Resonant atoms and molecules on the triangular lattice at filling 2

Each site of the infinite triangular lattice holds any number of atoms a and molecules b, with n = n_a + 2n_b. A site has 6 neighbours.
H = −Σ_⟨ij⟩ K_ij + Σ u_i, with K_ij = a_i†a_j + ½b_i†b_j + h.c. and u = 20n(n − 1) + 40n_b − 10(b†a² + h.c.).
Bound e, the lowest energy per site at mean density ⟨n⟩ = 2.

Bounds and percentage ranges are rounded outwards (lower ends down, upper ends up). Gaps and other percentages come from the printed numbers.

Anderson's bound writes H as a sum of overlapping cluster Hamiltonians h, each at least its lowest level. A chemical potential handles the density: replacing u by v = u − 40n shifts e by −80. Each h conserves N = Σ n, so small N can be diagonalized (levels at or near the minimum are rounded down, to certified floors). For the tail of large N, h is bounded by a sum of one-site floors, since ±K_ij ≤ n_i + n_j, and b†a² + h.c. ≤ 4n_b + ¼n_a(n_a − 1) gives u ≥ −(35/2)n + (35/2)n².
A bond has h = −K₁₂ + (1/6)(v₁ + v₂). For N = 0…4 the lowest levels are 0, −7.667, −13.918, −16.136, −16.185. For whole n the floor is (35/12)n² − (127/12)n ≥ 3n − 15.5 on each end, so h ≥ 3N − 31, which is at least −16 from N = 5 on. So e ≥ 80 + 3 × (−16.185) ≥ 31.445.

For the star of bonds around a site, let h be 0.6u − 30.7n at the centre, plus the mean of 0.4u − 18n − 3K over its 6 neighbours. For N = 0…17 the lowest levels are 0, −30.754, −40.504, −44.058, −47.431, −50.639, −53.68, −56.535, −59.144, −60.591, −61.723, −62.598, −63.231, −63.597, −63.6187, −62.788, −61.554, −60.002, and none is below −58.152 from there to N = 21. For whole n the floor is 10.5n² − 44.2n ≥ 3n − 52.4 on the centre and (7/6)n² − (14/3)n ≥ 3n − 12.5 on each of 6 tips, so h ≥ 3N − 127.4, which is at least −61.4 from N = 22 on. The stars add up to H with u replaced by u − 48.7n, so e ≥ 97.4 − 63.6187 ≥ 33.781.

Trial states bound e from above. The best Gutzwiller product of one-site states that was found has probabilities P(0), P(1), … ≈ 0.001, 0.089, 0.822, 0.087, 0.001, <0.001, … with |⟨a⟩| = 0.83 and |⟨b⟩| = 0.05. From its unrounded amplitudes, on-site energy 38.9603 and hopping −4.1839 give e ≤ 34.777. Products of clusters of 2 sites, holding 1/6 of the bonds, give 34.724. Those of 3 sites, holding 1/3 of the bonds, give 34.660.

In the table, a cluster's bonds first have equal weights within a class, each with its share of its ends. Then each u, n and bond gets its own weight. The chemical potential is optimized for every entry. Sectors up to the listed N are certified one by one, on symmetric states, which hold the lowest level by Perron–Frobenius. An asterisk means that the tail's floor is reached, so a higher N could do better. The stars worked out above go to a higher N than their row, and prove more. Gaps from the reweighted bounds to 34.660 are relative to T = 4.16, the size of the hopping energy in the cluster product.
clusters | sites | N ≤ | states in the largest sector | e ≥ (equal) | e ≥ (reweighted) | gap | seconds
bonds | 2 | 18 | 195 | 31.445 | 31.445 | 77% | 0.1
pairs of adjacent bonds | 3 | 9 | 228 | 32.405 | 32.556 | 51% | 0.2
triangles | 3 | 9 | 84 | 32.577 | 32.577 | 50% | 0.06
two triangles on one bond | 4 | 12 | 1938 | 33.040 | 33.101 | 37% | 0.6
stars | 7 | 20 | 80927 | 33.689* | 33.780* | 21% | 31

For the stars, leaving the weights of n or of u unoptimized gives 33.689 or 33.693. With all weights free, also making equivalent sites agree on every P(n) up to n = 5 gives 33.788. Thus 33.788 ≤ e ≤ 34.660, and the Gutzwiller bound is too high by 2.8% to 24% of T.

With the hopping scaled by s, using reweighted two triangles on one bond:
s | e ≥ | Gutzwiller e ≤
1/4 | 35.392 | 35.506
1/2 | 34.999 | 35.506
3/4 | 34.245 | 35.479
5/4 | 31.611 | 33.510
3/2 | 29.853 | 31.927
2 | 25.806 | 28.202
As e is concave in s, the true hopping energy at s = 1 is at least (25.806 − 34.66)/1 = −8.854 and at most (34.66 − 35.392)/0.75 = −0.976.